The lowest energy per electron in the attractive Hubbard model on the orthogonal-dimer chain

Spin-½ electrons move on an infinite one-dimensional lattice with sites A, B, C and D in each cell. Each cell's bonds, with the far end's cell offset in brackets, are of three types:
  α (sides): A–B, A–C, B–D, C–D
  β (dimers): B–C
  γ (dimers): D–A(1)
Each site has three bonds.

  H = −Σ_bonds t T_ij + Σ_sites U d_i,

with T_ij = Σ_σ (c†_iσ c_jσ + h.c.), n_i = n_i↑ + n_i↓ and d_i = n_i↑ n_i↓. Here t = 1 and U = −1. What is the least x = x_c for which H + xN ≥ 0 at every electron number N? Then −x_c is the infimum of the energy per electron.

Bounds are rounded outwards (lower ones down, upper ones up), and Lanczos's values of Δ up; a tiny safety margin can shift even round values. Percentages come from the printed bounds.

A lower bound on x_c. A pair of energy Δ shows that x_c ≥ −Δ/2. At wave number k the one-electron levels solve ε⁴ − 6ε² + (4 + 4 cos k)ε + 1 − 4 cos k = 0. Apply c†_A↑ c†_A↓ + c†_B↑ c†_B↓ + c†_C↑ c†_C↓ + c†_D↑ c†_D↓, summed over the cells R with phase exp(ikR) at k = 0, to the empty lattice. Lanczos's recursion from this state has the diagonal elements −1, −2, 0.4, −439/635, ≈−2.0821 and squared couplings 12, 20/3, 508/75, ≈6.5844. Numbers marked ≈ are rounded from exact fractions, which the later steps use. Two vectors give Δ = −1.5 − √(0.25 + 12) ≤ −5.0000, and further ones −5.6687, −5.8363 and −5.9375.
A larger basis has every configuration, up to translation, that H reaches in a few steps from a pair within one site. With 134 of them, the lowest Δ is about −6.062 at k = 0, −6.046 at π/6, −5.997 at π/3, −5.918 at π/2, −5.811 at 2π/3, −5.686 at 5π/6 and −5.602 at π. At k = 0 the proved bounds are:
steps | configurations | x_c is at least
1 | 16 | 2.5941
2 | 26 | 2.8501
3 | 38 | 2.9329
4 | 48 | 2.9813
6 | 70 | 3.0131
9 | 102 | 3.0273
12 | 134 | 3.0310
One electron at k = 0 has energy at most −3.0000, so x_c ≥ 3, which is no better.

An upper bound. Spread the terms of one cell of H + xN over equivalent places in a cluster operator h, or in several (I, II, …). The whole is then a positive sum of symmetric copies of these, so if the empty state is lowest in each, it is an exact ground state. The table has the least x for which this was proved, with each type of term's total shared equally and with the shares optimized. In equal sharing, each of several clusters counts once for every symmetric copy that it has per cell. The equivalent sites are A ~ D and B ~ C. Sites are named by position, so B1 is site B of cell 1.
row | sites | bonds | equal weights | optimized | excess over 3.031 | seconds
(a) | B0 C0; A0 B0; D0 A1 | 1β; 1α; 1γ | 3.261 | 3.261 | 7.6% | <0.1
(b) | A0 B0 C0; B0 D0 A1 | 2α 1β; 1α 1γ | 4.493 | 3.180 | 4.9% | 0.1
(c) | B0 C0 D0 A1 | 2α 1β 1γ | 3.670 | 3.138 | 3.5% | <0.1
(d) | A0 B0 C0 D0 A1 | 4α 1β 1γ | 3.295 | 3.113 | 2.7% | 0.1
(e) | B0 C0 D0 A1 B1 C1 | 4α 2β 1γ | 3.101 | 3.101 | 2.3% | 0.1
(f) | D0 A1 B1 C1 D1 A2 | 4α 1β 2γ | 3.618 | 3.096 | 2.1% | 0.2
(g) | A0 B0 C0 D0 A1 B1 C1 | 6α 2β 1γ | 3.274 | 3.085 | 1.8% | 0.9
(h) | A0 B0 C0 D0 A1 B1 C1 D1 | 8α 2β 1γ | 3.341 | 3.077 | 1.5% | 4

Row (a), with sites numbered from 1 as listed, has bonds β 12 in I, α 12 in II and γ 12 in III. At x = 3.27, take
  h on I = −T_12 − 0.667(d_1 + d_2)/2 + 2.18(n_1 + n_2)/2.
  h on II = −4 T_12 − 1.333 d_1 − 1.333 d_2 + 4.36 n_1 + 4.36 n_2.
  h on III = −T_12 − 0.667(d_1 + d_2)/2 + 2.18(n_1 + n_2)/2.
With 1, 2, … electrons the lowest levels are all positive: about 0.09, 0.006, 1.94, 3.69 on I; 0.36, 0.03, 7.75, 14.77 on II; 0.09, 0.006, 1.94, 3.69 on III. So x_c ≤ 3.27. The table's 3.261 has a separate certificate, not shown, with less rounded coefficients.

Row (b) has bonds α 12 13, β 23 in I and α 12, γ 23 in II. At x = 3.18, take
  h on I = −2.025(T_12 + T_13)/2 − T_23 − 0.675 d_1 − 1.342(d_2 + d_3)/2 + 2.147 n_1 + 4.267(n_2 + n_3)/2.
  h on II = −1.975 T_12 − T_23 − 1.346 d_2 + 0.021 d_3 − 0.658 d_1 + 3.33 n_2 + 0.883 n_3 + 2.093 n_1.
The levels are all positive: about 0.12, 0.001, 2.90, 5.40, 8.33, 10.81 on I; 0.10, 0.0001, 1.15, 2.24, 6.73, 10.63 on II. So x_c ≤ 3.18.

Row (c) has bonds α 13 23, β 12, γ 34. At x = 3.14, take
  h = −4(T_13 + T_23)/2 − T_12 − T_34 − 2.033 d_3 + 0.033 d_4 − 2(d_1 + d_2)/2 + 5.415 n_3 + 0.865 n_4 + 6.28(n_1 + n_2)/2.
The levels are all positive: about 0.12, 0.005, 1.05, 2.08, 5.85, 9.10, 15.66, 21.12. So x_c ≤ 3.14. The table's 3.138 has a separate certificate.

Row (e) has bonds α 13 23 45 46, β 12 56, γ 34. At x = 3.11, take
  h = −4(T_13 + T_23 + T_45 + T_46)/4 − (T_12 + T_56)/2 − T_34 − 2(d_3 + d_4)/2 − 2(d_1 + d_2 + d_5 + d_6)/4 + 6.22(n_3 + n_4)/2 + 6.22(n_1 + n_2 + n_5 + n_6)/4.
The levels are all positive: about 0.07, 0.01, 0.42, 0.71, 2.58, 4.19, 6.06, 7.67, 10.47, 13.00, 17.14, 20.88. So x_c ≤ 3.11. The table's 3.101 has a separate certificate.

Row (h) is best, and equal weights reach only 3.101. Result: 3.031 ≤ x_c ≤ 3.077. So no larger complex can lie more than 0.046 per electron below the best of the trial states. The upper bound comes from row (h), by a separate certificate that is not shown.